An electron in a layer with an electric field, a magnetic field and a Robin wall: local-energy bounds

In effective atomic units, H = −½ d²/dz² − 20z + 8(z − 0.25)² acts in the 1D continuum region 0 < z < 1, with ∂ψ/∂z = 0.25ψ at z = 0 and ψ = 0 at z = 1. The electric force is 20, towards the right wall. A magnetic field B = 4 lies in the plane of the walls, and the momentum along them centres its parabola at z = 0.25. Bound E, the lowest level, from both sides.

Bounds, including intermediate ones, are rounded outwards (lower ones down, upper ones up). Gaps and shortfalls come from the printed numbers.

Since 0.5 − 24z + 8z² ≥ −15.5, and the lowest level without it is at least 1.471, E ≥ −14.03.

Put z = x and write ψ = f(x). On 0 < x < 1,
  Hf = [−f″ + (1 − 48x + 16x²)f]/2.
The boundary conditions are f′(0) = (1/4)f(0) and f(1) = 0. If f > 0 inside, E lies between the extremes of the local energy e = Hf/f (Barta). For e to stay finite, f needs f″(1) = 0.

For f = a₀ + a₁x + a₂x² + a₃x³ that means a₀ − 4a₁ = 0, a₀ + a₁ + a₂ + a₃ = 0 and a₂ + 3a₃ = 0, so f = 8 + 2x − 15x² + 5x³ = (1 − x)(8 + 10x − 5x²). Then e = (38 − 374x − 357x² + 400x³ − 80x⁴)/(16 + 20x − 10x²), which is least at x = 1 and greatest at x = 0, so −373/26 ≤ E ≤ 2.375.

Degree 4 allows:
  f = (1 − x)(4 + 5x + 20x² − 15x³) = 4 + x + 15x² − 35x³ + 15x⁴,
  f′ = 1 + 30x − 105x² + 60x³,
  f″ = 30 − 210x + 180x²,
  2·Hf = −26 + 19x − 149x² − 739x³ + 1935x⁴ − 1280x⁵ + 240x⁶,
  e = (−26 − 7x − 156x² − 895x³ + 1040x⁴ − 240x⁵)/(8 + 10x + 40x² − 30x³).
Expand both polynomials in x^j(1 − x)^(5 − j):
j | numerator | denominator | ratio
0 | −26 | 8 | −3.25
1 | −137 | 50 | −2.74
2 | −444 | 160 | −2.78
3 | −1665 | 230 | −7.24
4 | −1376 | 140 | −9.83
5 | −284 | 28 | −10.14
The denominators are positive, so f has no other zero and e is a weighted mean of the ratios. Rows 5 and 1, rounded outwards, prove −10.15 ≤ E ≤ −2.74.

Degree 8 does better:
  f = (1 − x)(4 + 5x + 31x² + x³ + 25x⁴ − 34x⁵ − 21x⁶ + 18x⁷) = 4 + x + 26x² − 30x³ + 24x⁴ − 59x⁵ + 13x⁶ + 39x⁷ − 18x⁸,
  f′ = 1 + 52x − 90x² + 96x³ − 295x⁴ + 78x⁵ + 273x⁶ − 144x⁷,
  f″ = 52 − 180x + 288x² − 1180x³ + 390x⁴ + 1638x⁵ − 1008x⁶,
  2·Hf = −48 − 11x − 246x² − 82x³ + 1490x⁴ − 3329x⁵ + 4237x⁶ − 1529x⁷ − 1682x⁸ + 1488x⁹ − 288x¹⁰,
  e = (−48 − 59x − 305x² − 387x³ + 1103x⁴ − 2226x⁵ + 2011x⁶ + 482x⁷ − 1200x⁸ + 288x⁹)/(8 + 10x + 62x² + 2x³ + 50x⁴ − 68x⁵ − 42x⁶ + 36x⁷).
Expand both polynomials in x^j(1 − x)^(9 − j):
j | numerator | denominator | ratio
0 | −48 | 8 | −6.000
1 | −491 | 82 | −5.988
2 | −2505 | 430 | −5.826
3 | −8206 | 1388 | −5.912
4 | −16976 | 2932 | −5.790
5 | −23369 | 4090 | −5.714
6 | −21614 | 3628 | −5.958
7 | −11401 | 1902 | −5.994
8 | −2953 | 522 | −5.657
9 | −341 | 58 | −5.879
Rows 0 and 8 prove −6.000 ≤ E ≤ −5.657. Subdivision sharpens that to −6.000 ≤ E ≤ −5.810, with e least at x = 0.

The next level is Δ ≈ 9.74 higher. Polynomials fitted to flatten e about a numerical solution's energy, checked exactly, give:
degree | lower | upper | gap/Δ | seconds
5 | −6.5 | −5.1 | 0.14 | 0.01
7 | −5.95 | −5.79 | 0.016 | 0.01
9 | −5.870 | −5.855 | 0.0015 | 0.02
11 | −5.86281 | −5.86231 | 5.1e-5 | 0.02
14 | −5.8625598 | −5.8625578 | 2.1e-7 | 0.03

At E ≈ −5.863 the eigenfunction's series begins 1 + 0.25x + 6.36x² − 7.47x³ + 7.08x⁴ − 19.8x⁵, and f/4 begins 1 + 0.25x + 6.5x² − 7.5x³ + 6x⁴ − 14.8x⁵. The printed f of degree 8 has ⟨z⟩ ≈ 0.4846, against 0.4837 for the eigenfunction (both uncertified). Its bounds are 0.020 Δ apart, while its mean energy is only 6.8e-6 Δ above E (from unrounded values). The comparison bound falls short of the best upper bound by 0.84 Δ (potential's minimum).

The lowest level of H + gz is concave in g, with slope ⟨z⟩. Local-energy bounds put it above −5.814237 at g = 0.1, above −5.910975 at g = −0.1 and below −5.862558 at g = 0. The two chords give 0.48321 ≤ ⟨z⟩ ≤ 0.48417.